A three-state model of the electric field gradient at N in triplet HNP⁻, bounded by hand

HNP⁻ lies in the yz plane, with z pointing from N to P and H on the +y side. It has N–H = 1.03 Å, N–P = 1.66 Å and ∠HNP = 114°. Take the Coulomb Hamiltonian Ĥ of 10 electrons (14 more are frozen) in 8 orbitals: 7a′² 8a′² 9a′² 2a″² 10a′¹ 3a″¹ of Hartree–Fock (ROHF) in aug-cc-pVDZ, and the 2 virtual combinations closest to the STO-3G space. A is the electric field gradient at N, Σq(3x² − r²)/r⁵ over all other charges q, about that nucleus (in a.u.).

Keep only the ROHF determinant Φ and the normalized parts 9a′ 2a″ → 3a″ 11a′ of ĤΦ and 2a″ → 3a″ of AΦ. In that order, rounding defines a finite model. With rows separated by semicolons, the energy above Φ's, in 0.01 Eh, is
H = [0, 8, 0; 8, 82, 8; 0, 8, 19],
and A = −0.3278 + 0.01B, with
B = [0, 0, 78; 0, 59, −77; 78, −77, 59].
Enclose ⟨B⟩ in the lowest eigenvector ψ of H, whose eigenvalue is E₀. Bounds are rounded outwards.

The bounds on s² and 2sΔ, and the second proof's energy U, are rounded up before they are used. Widths and the percentage come from the printed numbers.

Without its first row and column, H has Gershgorin discs that start at 82 − 8 = 74 and 19 − 8 = 11. By interlacing, its second eigenvalue is at least β = 11. The discs of B give −96 ≤ B ≤ 214. A trial vector with mean energy U and variance σ² is within an angle of ψ whose sine s obeys s² ≤ σ²/(σ² + (β − U)²). If B has mean b and variance Δ² in it, splitting ψ along and across it gives b − 2sΔ − s²(b + 96) ≤ ⟨B⟩ ≤ b + 2sΔ + s²(214 − b).

Φ itself has U = b = 0, σ² = 8² = 64 and Δ² = 78² = 6084. So s² ≤ 64/(64 + 11²) ≈ 0.346, 2sΔ ≤ 91.8, and ⟨B⟩ lies in [−126, 166].

First-order perturbation theory gives (1, −8/82, 0/19), and 20 times that rounds to v = (20, −2, 0). Then v·v = 404, Hv = (−16, −4, −16) and Bv = (0, −118, 1714), so U = −312/404 ≈ −0.772277, σ² = 528/404 − U² ≈ 0.71052, b = 236/404 ≈ 0.584 and Δ² = 2951720/404 − b² ≈ 7306. So s² ≤ 0.71052/(0.71052 + 11.772²) ≈ 0.00511, 2sΔ ≤ 12.3, and ⟨B⟩ lies in [−13, 14].

Correcting each entry but the first by its residual over H_ii − U gives (20, −2 + 5.5/82.8, 16/19.8), and 5 times that rounds to v = (100, −10, 4). Then v·v = 10116, Hv = (−80, 12, −4) and Bv = (312, −898, 8806), so U = −8136/10116 ≈ −0.80427046, σ² = 6560/10116 − U² ≈ 0.0016267, b = 75404/10116 ≈ 7.454 and Δ² = 78449384/10116 − b² ≈ 7699. So s² ≤ 0.0016267/(0.0016267 + 11.804²) ≈ 1.17×10⁻⁵, 2sΔ ≤ 0.601, and ⟨B⟩ lies in [6.8, 8.1].

A second proof needs no gap. If H + λB − L is positive, its mean in ψ gives λ⟨B⟩ ≥ L − E₀ ≥ L − U, with U = −0.80427 from the last v. Each L is just under the lowest eigenvalue of H + λB, found numerically, at the best of 12 round λ of each sign. For λ = 0.001 and L = −0.79714 that matrix is [0.79714, 8, 0.078; 8, 82.85614, 7.923; 0.078, 7.923, 19.85614]. Eliminating from the last row up, exactly but shown rounded, leaves [0.796834, 7.968876; 7.968876, 79.694703], and finally 0.796834 − 7.968876²/79.694703 ≈ 5×10⁻⁶. All pivots are positive, so ⟨B⟩ ≥ (−0.79714 + 0.80427)/0.001 = 7.13.

For λ = −0.001 and L = −0.81228 that matrix is [0.81228, 8, −0.078; 8, 82.75328, 8.077; −0.078, 8.077, 19.75328]. Eliminating from the last row up, exactly but shown rounded, leaves [0.811972, 8.031894; 8.031894, 79.450642], and finally 0.811972 − 8.031894²/79.450642 ≈ 5×10⁻⁶. All pivots are positive, so ⟨B⟩ ≤ (−0.81228 + 0.80427)/(−0.001) = 8.01.

The second proof's interval is 1.5 times narrower than the first proof's best. Together they put ⟨B⟩ in [7.13, 8.01], and this model's ⟨A⟩ in [−0.2565, −0.2477] a.u. Diagonalization (uncertified) gives E₀ = −0.80430, a second eigenvalue of 18.1 against β = 11, and ⟨B⟩ = 7.569, of whose size the width is 12%. With all ³A″ states of these orbitals, ⟨A⟩ would be −0.247; the bounds cover neither the truncation nor the rounding.